Testing ten moments of four fermion modes

The c are fermion operators, and n = c†c. Does any state have these means?
  (a) ⟨n₁n₃⟩ = 0.05, ⟨n₁n₄⟩ = 0.45, ⟨n₂n₃⟩ = 0.2, ⟨n₂n₄⟩ = 0.45, ⟨n₁c†₃c₄⟩ = 0.15, ⟨n₂c†₃c₄⟩ = 0, ⟨n₃c†₁c₂⟩ = 0.1, ⟨n₄c†₁c₂⟩ = 0.45, ⟨c†₁c†₃c₄c₂⟩ = 0.15, ⟨c†₁c†₄c₃c₂⟩ = 0
  (b) ⟨n₁n₃⟩ = 0.16, ⟨n₁n₄⟩ = 0.64, ⟨n₂n₃⟩ = 0.04, ⟨n₂n₄⟩ = 0.16, ⟨n₁c†₃c₄⟩ = −0.32, ⟨n₂c†₃c₄⟩ = 0.08, ⟨n₃c†₁c₂⟩ = 0.08, ⟨n₄c†₁c₂⟩ = −0.32, ⟨c†₁c†₃c₄c₂⟩ = 0.16, ⟨c†₁c†₄c₃c₂⟩ = 0.04
  (c) ⟨n₁n₃⟩ = 0.2, ⟨n₁n₄⟩ = 0.1, ⟨n₂n₃⟩ = 0.1, ⟨n₂n₄⟩ = 0.4, ⟨n₁c†₃c₄⟩ = 0, ⟨n₂c†₃c₄⟩ = −0.2, ⟨n₃c†₁c₂⟩ = 0, ⟨n₄c†₁c₂⟩ = −0.2, ⟨c†₁c†₃c₄c₂⟩ = −0.2, ⟨c†₁c†₄c₃c₂⟩ = 0.1
  (d) ⟨n₁n₃⟩ = 0.16, ⟨n₁n₄⟩ = 0.04, ⟨n₂n₃⟩ = 0.64, ⟨n₂n₄⟩ = 0.1, ⟨n₁c†₃c₄⟩ = −0.08, ⟨n₂c†₃c₄⟩ = 0, ⟨n₃c†₁c₂⟩ = −0.32, ⟨n₄c†₁c₂⟩ = 0, ⟨c†₁c†₃c₄c₂⟩ = 0, ⟨c†₁c†₄c₃c₂⟩ = −0.04

(a) For A = x₁·c₃c₁ + x₂·c₄c₁ + x₃·c₃c₂ + x₄·c₄c₂ with real x, every state has ⟨A†A⟩ = xᵀMx ≥ 0 (the D condition). Here Mᵢⱼ is the real part of ⟨Oᵢ†Oⱼ⟩, for the operators O in A. The given means are real, so the adjoint of each operator has the same mean:
  M₁₁ = ⟨n₁n₃⟩; M₁₂ = ⟨n₁c†₃c₄⟩; M₁₃ = ⟨n₃c†₁c₂⟩; M₁₄ = ⟨c†₁c†₃c₄c₂⟩
  M₂₂ = ⟨n₁n₄⟩; M₂₃ = ⟨c†₁c†₄c₃c₂⟩; M₂₄ = ⟨n₄c†₁c₂⟩
  M₃₃ = ⟨n₂n₃⟩; M₃₄ = ⟨n₂c†₃c₄⟩
  M₄₄ = ⟨n₂n₄⟩
With the given numbers, M = [[0.05, 0.15, 0.1, 0.15], [0.15, 0.45, 0, 0.45], [0.1, 0, 0.2, 0], [0.15, 0.45, 0, 0.45]]. No principal 2 × 2 minor is negative. Completing squares,
  20xᵀMx = (x₁ + 2x₃)² + (x₁ + 3x₂ + 3x₄)² − x₁².

The squared forms are independent, so a negative coefficient makes xᵀMx negative for some x, and no state has these means. For example, A = 4c₃c₁ − c₄c₁ − c₃c₂ − c₄c₂ demands 16⟨n₁n₃⟩ + ⟨n₁n₄⟩ + ⟨n₂n₃⟩ + ⟨n₂n₄⟩ − 8⟨n₁c†₃c₄⟩ + 2⟨n₂c†₃c₄⟩ − 8⟨n₃c†₁c₂⟩ + 2⟨n₄c†₁c₂⟩ − 8⟨c†₁c†₃c₄c₂⟩ + 2⟨c†₁c†₄c₃c₂⟩ ≥ 0, but 16·0.05 + 0.45 + 0.2 + 0.45 − 8·0.15 − 8·0.1 + 2·0.45 − 8·0.15 = −0.4.

(b) With the given numbers, M = [[0.16, −0.32, 0.08, 0.16], [−0.32, 0.64, 0.04, −0.32], [0.08, 0.04, 0.04, 0.08], [0.16, −0.32, 0.08, 0.16]]. Completing squares,
  25xᵀMx = (2x₁ + x₂ + x₃ + 2x₄)² + (5/3)(−2x₁ + 3x₂ − 2x₄)² − (20/3)(x₁ + x₄)².

No state has these means: A = c₃c₁ + c₄c₁ − c₃c₂ + c₄c₂ demands ⟨n₁n₃⟩ + ⟨n₁n₄⟩ + ⟨n₂n₃⟩ + ⟨n₂n₄⟩ + 2⟨n₁c†₃c₄⟩ − 2⟨n₂c†₃c₄⟩ − 2⟨n₃c†₁c₂⟩ + 2⟨n₄c†₁c₂⟩ + 2⟨c†₁c†₃c₄c₂⟩ − 2⟨c†₁c†₄c₃c₂⟩ ≥ 0, but 0.16 + 0.64 + 0.04 + 0.16 + 2·(−0.32) − 2·0.08 − 2·0.08 + 2·(−0.32) + 2·0.16 − 2·0.04 = −0.36.

(c) With the given numbers, M = [[0.2, 0, 0, −0.2], [0, 0.1, 0.1, −0.2], [0, 0.1, 0.1, −0.2], [−0.2, −0.2, −0.2, 0.4]]. Completing squares,
  10xᵀMx = 2(x₁ − x₄)² + (x₂ + x₃ − 2x₄)² − 2x₄².

No state has these means: A = c₃c₁ + c₄c₁ + c₃c₂ + c₄c₂ demands ⟨n₁n₃⟩ + ⟨n₁n₄⟩ + ⟨n₂n₃⟩ + ⟨n₂n₄⟩ + 2⟨n₁c†₃c₄⟩ + 2⟨n₂c†₃c₄⟩ + 2⟨n₃c†₁c₂⟩ + 2⟨n₄c†₁c₂⟩ + 2⟨c†₁c†₃c₄c₂⟩ + 2⟨c†₁c†₄c₃c₂⟩ ≥ 0, but 0.2 + 0.1 + 0.1 + 0.4 + 2·(−0.2) + 2·(−0.2) + 2·(−0.2) + 2·0.1 = −0.2.

(d) With the given numbers, M = [[0.16, −0.08, −0.32, 0], [−0.08, 0.04, −0.04, 0], [−0.32, −0.04, 0.64, 0], [0, 0, 0, 0.1]]. Completing squares,
  50xᵀMx = 5x₄² + 2(−2x₁ + x₂ − x₃)² + (10/3)(−2x₁ + 3x₃)² − (40/3)x₁².

No state has these means: A = 2c₃c₁ + c₄c₁ + c₃c₂ demands 4⟨n₁n₃⟩ + ⟨n₁n₄⟩ + ⟨n₂n₃⟩ + 4⟨n₁c†₃c₄⟩ + 4⟨n₃c†₁c₂⟩ + 2⟨c†₁c†₄c₃c₂⟩ ≥ 0, but 4·0.16 + 0.04 + 0.64 + 4·(−0.08) + 4·(−0.32) + 2·(−0.04) = −0.36.